What does it cost to align the spins of Am⁴⁸⁺?

Am⁴⁸⁺ (silver-like americium) has 47 electrons and a fixed nucleus, with H = Σᵢ(−½∇ᵢ² − 95/rᵢ) + W (continuum, nonrelativistic, atomic units), where W sums 1/rᵢⱼ over 1081 pairs. Bound the lowest energy E(S) at total spin S = 1/2, 7/2, 15/2, 21/2, 29/2, 35/2, 37/2, 45/2 and 47/2, and compare it with the ground state's, E₀.

Bounds, including those on the percentage cost of full polarization, are rounded outwards (lower ones down, upper ones up). Gaps and percentages come from the printed numbers.

The Hartree–Fock determinant [Kr] 4d¹⁰ 4f ²F° gives E₀ ≤ −26177. A multiplet of spin S or more has a component with 47/2 + S electrons up and 47/2 − S down, which fill levels separately. Without W, shell n holds n² of each at −4512.5/n²:

S | up, by shell | down, by shell | Σ 1/(2n²) | E(S) ≥
1/2 | 1 + 4 + 9 + 10 | 1 + 4 + 9 + 9 | 115/32 | −32434
7/2 | 1 + 4 + 9 + 13 | 1 + 4 + 9 + 6 | 115/32 | −32434
15/2 | 1 + 4 + 9 + 16 + 1 | 1 + 4 + 9 + 2 | 1433/400 | −32333
21/2 | 1 + 4 + 9 + 16 + 4 | 1 + 4 + 8 | 793/225 | −31809
29/2 | 1 + 4 + 9 + 16 + 8 | 1 + 4 + 4 | 761/225 | −30525
35/2 | 1 + 4 + 9 + 16 + 11 | 1 + 4 + 1 | 737/225 | −29562
37/2 | 1 + 4 + 9 + 16 + 12 | 1 + 4 | 81/25 | −29241
45/2 | 1 + 4 + 9 + 16 + 16 | 1 | 141/50 | −25451
47/2 | 1 + 4 + 9 + 16 + 17 | 0 | 117/50 | −21119

This already excludes S ≥ 45/2 for the ground state. Smearing the 47 electrons to Gaussians of width s lowers their repulsion, and their difference from a screening charge (charges q shaped like exp(−r²/a²)) has a positive Coulomb energy. Dropping that square gives Onsager's inequality W ≥ Σᵢu(rᵢ) − D, with u(r) = maxₛ[Σq erf(r/√(a² + s²))/r − 1/(√(2π)s)] and D = ΣΣqq′/√(π(a² + a′²)). That leaves independent electrons, whose lowest levels we add up. In −½∇² − 95/r + u with no condition on the spin, (q, a) = (1.7, 0.015), (5.1, 0.042), (16, 0.1), (24.3, 0.27) gives D ≤ 5797.37 and, per electron, the lower bounds 1s² −4060.41, 2s² −783.93, 2p⁶ −763.86, 3s² −262.45, 3p⁶ −252.48, 3d¹⁰ −233.48, 4s² −119.18, 4p⁶ −114.49, 4d¹⁰ −105.84, 4f −94.86, so E₀ ≥ −20724.98 − 5797.37 ≥ −26523.

Refitting the screening for each S, and taking a determinant of that spin, brackets each excitation energy:

S | determinant | E(S) ≤ | E(S) ≥ | E(S) − E₀
1/2 | [Kr] 4d¹⁰ 4f | −26177 | −26523 | 0 to 346
7/2 | [Kr] 4d⁷ 4f⁴ | −26145 | −26489 | 0 to 378
15/2 | [Ar] 3d¹⁰ 4s² 4p⁴ 4d⁵ 4f⁷ 5s | −26062 | −26400 | 0 to 461
21/2 | [Ar] 3d⁹ 4s 4p³ 4d⁵ 4f⁷ 5s 5p³ | −25800 | −26125 | 52 to 723
29/2 | [Ar] 3d⁵ 4s 4p³ 4d⁵ 4f⁷ 5s 5p³ 5d⁴ | −25099 | −25395 | 782 to 1424
35/2 | [Ne] 3s² 3p³ 3d⁵ 4s 4p³ 4d⁵ 4f⁷ 5s 5p³ 5d⁵ 5f² | −24487 | −24760 | 1417 to 2036
37/2 | [Ne] 3s 3p³ 3d⁵ 4s 4p³ 4d⁵ 4f⁷ 5s 5p³ 5d⁵ 5f³ | −24270 | −24534 | 1643 to 2253
45/2 | 1s² 2s 2p³ 3s 3p³ 3d⁵ 4s 4p³ 4d⁵ 4f⁷ 5s 5p³ 5d⁵ 5f⁷ | −21247 | −21447 | 4730 to 5276
47/2 | 1s 2s 2p³ 3s 3p³ 3d⁵ 4s 4p³ 4d⁵ 4f⁷ 5s 5p³ 5d⁵ 5f⁷ 5g | −17144 | −17308 | 8869 to 9379

Here are the certificates for four of these rows. For S = 15/2, (q, a) = (1.6, 0.015), (6.5, 0.044), (17.6, 0.12), (20.9, 0.27) and D ≤ 5756.21 (the unrounded sum of self-energies near 68.1, 383, 1030, 645 and cross terms near 252, 263, 140, 1010, 560, 1405). For S = 21/2, (q, a) = (2, 0.016), (7, 0.049), (19.3, 0.13), (18.4, 0.32) and D ≤ 5538.83 (the unrounded sum of self-energies near 99.7, 399, 1143, 422 and cross terms near 306, 333, 130, 1097, 449, 1160). For S = 37/2, (q, a) = (2.2, 0.017), (8.6, 0.055), (15.6, 0.16), (20.5, 0.4) and D ≤ 4639.70 (the unrounded sum of self-energies near 114, 536, 607, 419 and cross terms near 371, 241, 127, 895, 493, 838). For S = 47/2, (q, a) = (1.7, 0.024), (5.2, 0.066), (15.3, 0.16), (24.8, 0.4) and D ≤ 3722.19 (the unrounded sum of self-energies near 48.0, 163, 584, 613 and cross terms near 142, 181, 119, 519, 359, 994). Lower bounds on the filled levels:

subshell | S = 15/2 | S = 21/2 | S = 37/2 | S = 47/2
1s | 1↑ 1↓ −4065.10 | 1↑ 1↓ −4071.50 | 1↑ 1↓ −4112.14 | 1↑ −4216.27
2s | 1↑ 1↓ −786.30 | 1↑ 1↓ −793.05 | 1↑ 1↓ −827.46 | 1↑ −879.42
2p | 3↑ 3↓ −766.54 | 3↑ 3↓ −773.52 | 3↑ 3↓ −809.24 | 3↑ −869.25
3s | 1↑ 1↓ −262.33 | 1↑ 1↓ −267.45 | 1↑ −289.29 | 1↑ −309.92
3p | 3↑ 3↓ −252.47 | 3↑ 3↓ −257.76 | 3↑ −280.78 | 3↑ −303.77
3d | 5↑ 5↓ −233.86 | 5↑ 4↓ −239.51 | 5↑ −265.39 | 5↑ −291.66
4s | 1↑ 1↓ −119.67 | 1↑ −122.31 | 1↑ −132.06 | 1↑ −139.84
4p | 3↑ 1↓ −114.99 | 3↑ −117.70 | 3↑ −127.85 | 3↑ −136.35
4d | 5↑ −106.31 | 5↑ −109.22 | 5↑ −120.29 | 5↑ −129.55
4f | 7↑ −94.86 | 7↑ −98.18 | 7↑ −110.85 | 7↑ −119.94
5s | 1↑ −68.30 | 1↑ −69.24 | 1↑ −73.04 | 1↑ −75.99
5p | empty | 3↑ −66.94 | 3↑ −70.87 | 3↑ −74.05
5d | empty | empty | 5↑ −66.99 | 5↑ −70.35
5f | empty | empty | 3↑ −62.19 | 7↑ −65.26
5g | empty | empty | empty | 1↑ −59.31

So E(15/2) ≥ −20643.29 − 5756.21 ≥ −26400, E(21/2) ≥ −20586.10 − 5538.83 ≥ −26125, E(37/2) ≥ −19893.40 − 4639.70 ≥ −24534 and E(47/2) ≥ −13585.21 − 3722.19 ≥ −17308. As −26125 > −26177, every ground state of Am⁴⁸⁺ has S ≤ 19/2. S = 15/2 is not excluded: its determinant is 115 above the best one, but its gap is 338. Between neighbouring rows the bounds prove E(21/2) < E(29/2), E(29/2) < E(35/2), E(37/2) < E(45/2) and E(45/2) < E(47/2).

Each gap, split by evaluating the steps in the determinant, against its exchange energy X (uncertified):

S | gap | smearing loss | dropped square | the rest | X | gap/X
1/2 | 346 | 152 | 191 | 3 | 364 | 0.95
7/2 | 344 | 150 | 191 | 3 | 365 | 0.94
15/2 | 338 | 148 | 188 | 2 | 368 | 0.92
21/2 | 325 | 141 | 182 | 2 | 362 | 0.90
29/2 | 296 | 128 | 167 | 1 | 347 | 0.85
35/2 | 273 | 115 | 155 | 3 | 341 | 0.80
37/2 | 264 | 112 | 150 | 2 | 341 | 0.77
45/2 | 200 | 81 | 116 | 3 | 314 | 0.64
47/2 | 164 | 60 | 101 | 3 | 291 | 0.56

From S = 1/2 to 47/2 the antiparallel pairs, which no Fermi hole keeps apart, go from 552 to 0, and the smearing loss from 42% to 21% of X. Full polarization costs between 33.8% and 35.4% of the total binding energy.